Ground state of 21 particles with the Riesz repulsion 1/r⁶ in a 3D harmonic trap

21 identical classical particles move in 3 dimensions, each with the energy U = ρ²/2 at distance ρ from the centre. Each of the 210 pairs adds v = 1/r⁶, with r the straight-line distance. Enclose the lowest energy E₀ over all configurations.

Bounds are rounded outwards (lower ones down, upper ones up). Gaps come from the printed bounds.

The tangent in r² at r = 1.84 gives v ≥ 0.10307 − 0.022834r² (rounded outwards). As Σ_pairs r² ≤ 21 Σρ², each particle is left with U − 0.479514ρ² ≥ 0, and E₀ ≥ 21.6.

The best of 600 numerical descents (point group C2), with its particles grouped by ρ, and with distances and energies from the unrounded positions:
particles | ρ | nearest r | ΣU | Σv within
2 | 0.591 | 1.183 | 0.35 | 0.37
19 | 1.42 to 1.88 | 1.32 to 1.36 | 27.35 | 6.40
Pairs between rows add 2.47. The total, verified and rounded up, gives E₀ ≤ 36.94.

Let K(x, x′) = Σ_m K_m(ρ, ρ′) P_m(cos γ), with Legendre polynomials of the angle γ at the centre. If each K_m is a positive semidefinite form in a few functions of ρ, then Σ_ij K, with i = j included, is a sum of squares. Subtracting it and sharing the one-body terms among the pairs gives E₀ ≥ 210 min [v − 2K(x, x′) + W(x) + W(x′)] with W = [U − K(x, x)]/20. With functions adapted to the trial configuration above, a semidefinite program picks K at sampled positions, and the minimum is then bounded rigorously on small cells, and far out by the growth of U. Its dual, the relaxed optimum, is a pair distribution that no configuration need have. The table gives its (uncertified) particle count and mean ρ in zones cut midway between the rows above. Gaps are relative to 21a|v′(a)| = 21.8, with a = 1.34 the median nearest distance.
functions for m = 0, 1, … | relaxed optimum | lower bound | gap | seconds
3 1 1 1 | 1.75 at 0.7, 19.25 at 1.29 | 24.7 | 56% | 4.5
4 2 2 1 1 | 3.07 at 0.52, 17.93 at 1.57 | 31.90 | 23% | 4.8
5 3 2 2 2 1 1 | 1.46 at 0.32, 19.54 at 1.61 | 35.12 | 8.3% | 5.7
5 4 3 3 2 2 2 1 1 | 2.57 at 0.7, 18.43 at 1.68 | 36.22 | 3.3% | 9.2
6 5 4 4 3 3 2 2 1 1 1 0 1 | 2.18 at 0.62, 18.82 at 1.69 | 36.44 | 2.3% | 5.7

Of the best kernel's gap of 0.50 (with shares from unrounded values), 15% is the trial's Σ_ij K, led by m = 6 (5%). Passing from sampled positions to whole cells loses 16%, and the rest is pairs above the minimum.

The number n of particles with ρ < 1 is 2 in the trial and 2.18 in the best kernel's relaxed optimum. Once n is fixed, pairs with two, one or no particles there can have separate minima. For n = 2 a new kernel gives 1 × 0.162894 + 38 × 0.173681 + 171 × 0.173846 ≥ 36.49. One more kernel is made for n = 0 to 1 together and one for n = 3 to 21 together (19 s in all), and each n takes the best bound from any kernel, the earlier ones included:
n | E, at least
0 | 36.77
1 | 36.56
2 | 36.49
3 | 36.50
4 | 36.56
5 | 36.62
6 | 36.69
7 | 36.77
8 | 36.85
9 to 21 | 36.95
Bounds above 36.94 rule out all but n = 0 to 8 for a ground state. In all, 36.49 ≤ E₀ ≤ 36.94, a gap of 2.1% against the tangent's 70%.